Width of the second band of the optical superlattice −2.5 cos 4x − 2 cos 6x − 1.5 cos 8x

An atom on the infinite line has H = −d²/dx² + V with V = −2.5 cos 4x − 2 cos 6x − 1.5 cos 8x, of period π, in recoil units. Bound the width of band 2, counting the lowest as 1.

Bounds are rounded outwards (lower ones down, upper ones up). Percentages, and bounds on the width for this V, come from the printed numbers.

V is even, so by Floquet theory gap n lies between the levels aₙ and bₙ that grow out of cos nx and sin nx. Band 2 runs from max(a₁, b₁) to min(a₂, b₂), and bounding all four as below shows that these are b₁ and a₂. Adding the amplitudes gives V ≥ v = −6.

b₁ is the lowest level among sin x, sin 3x, sin 5x, …, where
V sin x = 1.25 sin 3x − 0.25 sin 5x − 0.25 sin 7x − 0.75 sin 9x
V sin 3x = 1.25 sin x + sin 3x + 0.75 sin 5x − 1.25 sin 7x − sin 9x − 0.75 sin 11x
V sin 5x = −0.25 sin x + 0.75 sin 3x − 1.25 sin 9x − sin 11x − 0.75 sin 13x
Twice the mean of f(H − E)g, for f and g up to sin 5x, is the matrix

  [1 − E, 1.25, −0.25]
  [1.25, 10 − E, 0.75]
  [−0.25, 0.75, 25 − E]

At E = 0.83 its pivots in Gaussian elimination (exact in sign) are 0.170, −0.0212 and 340. As one is negative, min–max gives b₁ < 0.83. On the omitted waves H − E ≥ q² + v − E, where q ≥ 7 is the wave number. So the Schur complement is at least the matrix minus Σ uuᵀ/(q² + v − E), with u each wave's column of couplings. For the lower bound take E = 0.81:

omitted | u | denominator
sin 7x | (−0.25, −1.25, 0) | 49 − 6 − 0.81 = 42.19
sin 9x | (−0.75, −1, −1.25) | 81 − 6 − 0.81 = 74.19
sin 11x | (0, −0.75, −1) | 121 − 6 − 0.81 = 114.19
sin 13x | (0, 0, −0.75) | 169 − 6 − 0.81 = 162.19

The entries that change are
(1, 1): 0.19 − 0.0625/42.19 − 0.5625/74.19 ≈ 0.18094
(1, 2): 1.25 − 0.3125/42.19 − 0.75/74.19 ≈ 1.23248
(1, 3): −0.25 − 0.9375/74.19 ≈ −0.26264
(2, 2): 9.19 − 1.5625/42.19 − 1/74.19 − 0.5625/114.19 ≈ 9.13456
(2, 3): 0.75 − 1.25/74.19 − 0.75/114.19 ≈ 0.72658
(3, 3): 24.19 − 1.5625/74.19 − 1/114.19 − 0.5625/162.19 ≈ 24.15671

The pivots become 0.181, 0.739 and 15.2. As none is negative, b₁ ≥ 0.81.

a₂ is the second level among 1, cos 2x, cos 4x, …, where
V × 1 = −2.5 cos 4x − 2 cos 6x − 1.5 cos 8x
V cos 2x = −1.25 cos 2x − cos 4x − 2 cos 6x − cos 8x − 0.75 cos 10x
V cos 4x = −1.25 − cos 2x − 0.75 cos 4x − 1.25 cos 8x − cos 10x − 0.75 cos 12x
Up to cos 4x the matrix is

  [−2E, 0, −2.5]
  [0, 2.75 − E, −1]
  [−2.5, −1, 15.25 − E]

At E = 2.68 its pivots are −5.36, 0.0700 and −0.550. As two are negative, a₂ < 2.68. For the lower bound take E = 2.52:

omitted | u | denominator
cos 6x | (−2, −2, 0) | 36 − 6 − 2.52 = 27.48
cos 8x | (−1.5, −1, −1.25) | 64 − 6 − 2.52 = 55.48
cos 10x | (0, −0.75, −1) | 100 − 6 − 2.52 = 91.48
cos 12x | (0, 0, −0.75) | 144 − 6 − 2.52 = 135.48

The entries that change are
(1, 1): −5.04 − 4/27.48 − 2.25/55.48 ≈ −5.226116
(1, 2): 0 − 4/27.48 − 1.5/55.48 ≈ −0.172597
(1, 3): −2.5 − 1.875/55.48 ≈ −2.533796
(2, 2): 0.23 − 4/27.48 − 1/55.48 − 0.5625/91.48 ≈ 0.060266
(2, 3): −1 − 1.25/55.48 − 0.75/91.48 ≈ −1.030729
(3, 3): 12.73 − 1.5625/55.48 − 1/91.48 − 0.5625/135.48 ≈ 12.686753

The pivots become −5.23, 0.0660 and 0.319. As only one is negative, a₂ ≥ 2.52.

So 1.69 ≤ a₂ − b₁ ≤ 1.87. With other numbers of waves in each sector:

waves | b₁ | a₂ | uncertainty/width | time
2 | [0.817, 0.830] | [2.48, 2.76] | 17% | 2 ms
3 | [0.8190, 0.8246] | [2.52, 2.68] | 9.6% | 2 ms
4 | [0.8190, 0.8245] | [2.542, 2.569] | 1.9% | 2 ms
5 | [0.819488, 0.819556] | [2.5442, 2.5530] | 0.51% | 2 ms
6 | [0.8194921, 0.8194958] | [2.54480, 2.54496] | 0.0095% | 2 ms
7 | [0.81949230, 0.81949271] | [2.544811, 2.544840] | 0.0017% | 2 ms
8 | [0.81949231, 0.81949242] | [2.5448122, 2.5448146] | 0.00015% | 2 ms

The width therefore lies in [1.72531978, 1.72532229], about 58% of the free value 4 − 1.

A band's Wannier function is centred on x = 0 if its two edges have the same parity, and on π/2 otherwise (Kohn, Zak). Certified with up to 24 waves, and rounded outwards:

band | bottom | top | centre
1 | a₀ ≥ −0.30 | a₁ ≤ 0.47 | 0
2 | b₁ ≥ 0.81 | a₂ ≤ 2.55 | π/2
3 | b₂ ≥ 5.13 | a₃ ≤ 8.18 | π/2
4 | b₃ ≥ 10.07 | a₄ ≤ 15.49 | π/2

Changing one amplitude:

amplitude of cos 8x | width of band 2
1.5 | [1.88, 1.89]
0 | [1.80, 1.81]
−0.75 | [1.76, 1.77]
−1.5 | [1.72, 1.73]
−3 | [1.63, 1.64]
−4.5 | [1.54, 1.55]